Cluster expansion of a lattice gas on the NbO net: how to share the energy among clusters

The infinite NbO net consists of the integer points (x, y, z) with one or two odd coordinates, with metric R² = x² + y² + z². Each site has an occupation n = 0 or 1, and H = Σ V nᵢnⱼ + Σ W nᵢnⱼnₖ − Σ μ nᵢ, counting each pair once, with couplings labelled by symmetry class. W acts on every image of the right triangle (1,0,0), (0,1,0), (1,1,0) (4 per site).

class | R² | example | pairs per site
1 | 1 | (1,0,0) to (1,1,0) | 2
2 | 2 | (1,0,0) to (0,1,0) | 4

Bound the ground-state energy per site, E₀, for (V₁, V₂, W, μ) = (3, 2, −1, 7), (8, −4, 2, 3) and (−10, 8, −2, 7).

With spatial averages θ = ⟨n⟩, P = ⟨nᵢnⱼ⟩ and T = ⟨nᵢnⱼnₖ⟩, the energy per site is E = 2V₁P₁ + 4V₂P₂ + 4WT − μθ. If a cluster's energy ε averages to E over its symmetry images, then E₀ ≥ min ε. Equal shares divide each coefficient by the number of such terms in the cluster. Optimized shares, from a linear program, move weight between terms that are congruent under the lattice's symmetries. Consistent marginals also allow differences of congruent products that are not in H, which average to zero too. Every bound is checked exactly on all states. The clusters need not be nested, and a site's letter also stands for its value.

sites | cluster | terms in θ, P₁, P₂, T | states up to symmetry
6 | a (1,0,0), b (0,1,0), c (1,1,0), d (0,0,1), e (1,0,1), f (0,1,1) | 6, 6, 6, 6 | 13
9 | a (0,0,−1), b (1,0,−1), c (0,−1,0), d (1,−1,0), e (1,0,0), f (0,1,0), g (1,1,0), k (0,0,1), l (1,0,1) | 9, 8, 12, 8 | 110
10 | a (0,0,−1), b (1,0,−1), c (0,−1,0), d (1,−1,0), e (−1,0,0), f (1,0,0), g (0,1,0), k (1,1,0), l (0,0,1), m (1,0,1) | 10, 8, 16, 8 | 220
13 | a (1,0,0), b (0,1,0), c (1,1,0), d (2,1,0), e (1,2,0), f (0,0,1), g (1,0,1), k (2,0,1), l (0,1,1), m (2,1,1), o (0,2,1), p (1,2,1), r (2,2,1) | 13, 16, 20, 20 | 1236

The 6-site cluster can be checked by hand. The table below lists its states up to symmetry, with their sums of the terms in θ, P₁, P₂, T, and their energies.
For (3, 2, −1, 7), equal shares for (θ, P₁, P₂, T) are (−7/6, 1, 4/3, −2/3), which gives ε₁ ≥ −7/3.
For (8, −4, 2, 3), equal shares are (−1/2, 8/3, −8/3, 4/3), which gives ε₂ ≥ −19/2.
For (−10, 8, −2, 7), equal shares are (−7/6, −10/3, 16/3, −4/3), which gives ε₃ ≥ −20/3.

abcdef | sums of its terms | 6ε₁ | 6ε₂ | 6ε₃
000000 | 0, 0, 0, 0 | 0 | 0 | 0
000001 | 1, 0, 0, 0 | −7 | −3 | −7
000011 | 2, 0, 1, 0 | −6 | −22 | 18
000101 | 2, 1, 0, 0 | −8 | 10 | −34
000111 | 3, 2, 1, 1 | −5 | 15 | −37
001011 | 3, 0, 3, 0 | 3 | −57 | 75
001100 | 2, 0, 0, 0 | −14 | −6 | −14
001101 | 3, 1, 1, 0 | −7 | −9 | −9
001111 | 4, 2, 3, 1 | 4 | −20 | 20
010111 | 4, 3, 2, 2 | −2 | 20 | −40
011110 | 4, 2, 2, 0 | 0 | −12 | −4
011111 | 5, 4, 4, 3 | 9 | 9 | −11
111111 | 6, 6, 6, 6 | 18 | 30 | −18

For (3, 2, −1, 7), take particles only where y + z ≡ 0 mod 2 (3-site cell, space group I4/mmm). Its moments (θ, P₁, P₂, T) are (1/3, 0, 0, 0), so E₀ ≤ −7/3. The table gives a lowest state of each cluster under equal shares, and its lower bounds. Gaps, in brackets, are relative to the ordering energy (a uniformly random configuration’s energy minus this one’s), −1/2 + 7/3 = 11/6. Consistent marginals gain nothing over optimized shares on these clusters. An entry “same” repeats the bound to its left.

sites | lowest state | equal | optimized
6 | 001100 | −7/3 | same
9 | 011001001 | −28/9 (42%) | −7/3
10 | 0110001001 | −14/5 (25%) | −7/3
13 | 0010010100101 | −35/13 (20%) | −7/3

So E₀ = −7/3. On 9 sites equal shares pick 011001001, which, averaged over the cluster's symmetries, gives ⟨e⟩ = 0 but ⟨b⟩ = 1/2, although these are congruent.

For (8, −4, 2, 3), take particles only where x + y + z ≡ 0 mod 2 (6-site cell, space group Pm-3m). Its moments are (1/2, 0, 1/2, 0), so E₀ ≤ −19/2. Gaps, in brackets, are relative to the ordering energy, −1/2 + 19/2 = 9. Consistent marginals gain nothing over optimized shares on these clusters.

sites | lowest state | equal | optimized
6 | 001011 | −19/2 | same
9 | 101011010 | −37/3 (31%) | −19/2
10 | 1010111010 | −69/5 (48%) | −19/2
13 | 1101110100101 | −744/65 (22%) | −19/2

So E₀ = −19/2. On 9 sites equal shares pick 101011010, which gives ⟨ae⟩ = 1 but ⟨bd⟩ = 0.

For (−10, 8, −2, 7), take vacancies only at (0,0,1), (0,1,1), with periods (2,0,0), (0,2,0), (0,0,2) (6-site cell, space group P4₂/mmc). Its moments are (2/3, 1/2, 1/3, 1/3), so E₀ ≤ −20/3. Gaps, in brackets, are relative to the ordering energy, −3/2 + 20/3 = 31/6. Consistent marginals gain nothing over optimized shares on these clusters.

sites | lowest state | equal | optimized
6 | 010111 | −20/3 | same
9 | 001111100 | −95/9 (75%) | −20/3
10 | 0111011101 | −139/10 (140%) | −20/3
13 | 0000011111111 | −618/65 (55%) | −20/3

So E₀ = −20/3.

The linear programs for the two largest clusters took 0.1 s on 10 sites and 0.7 s on 13 sites.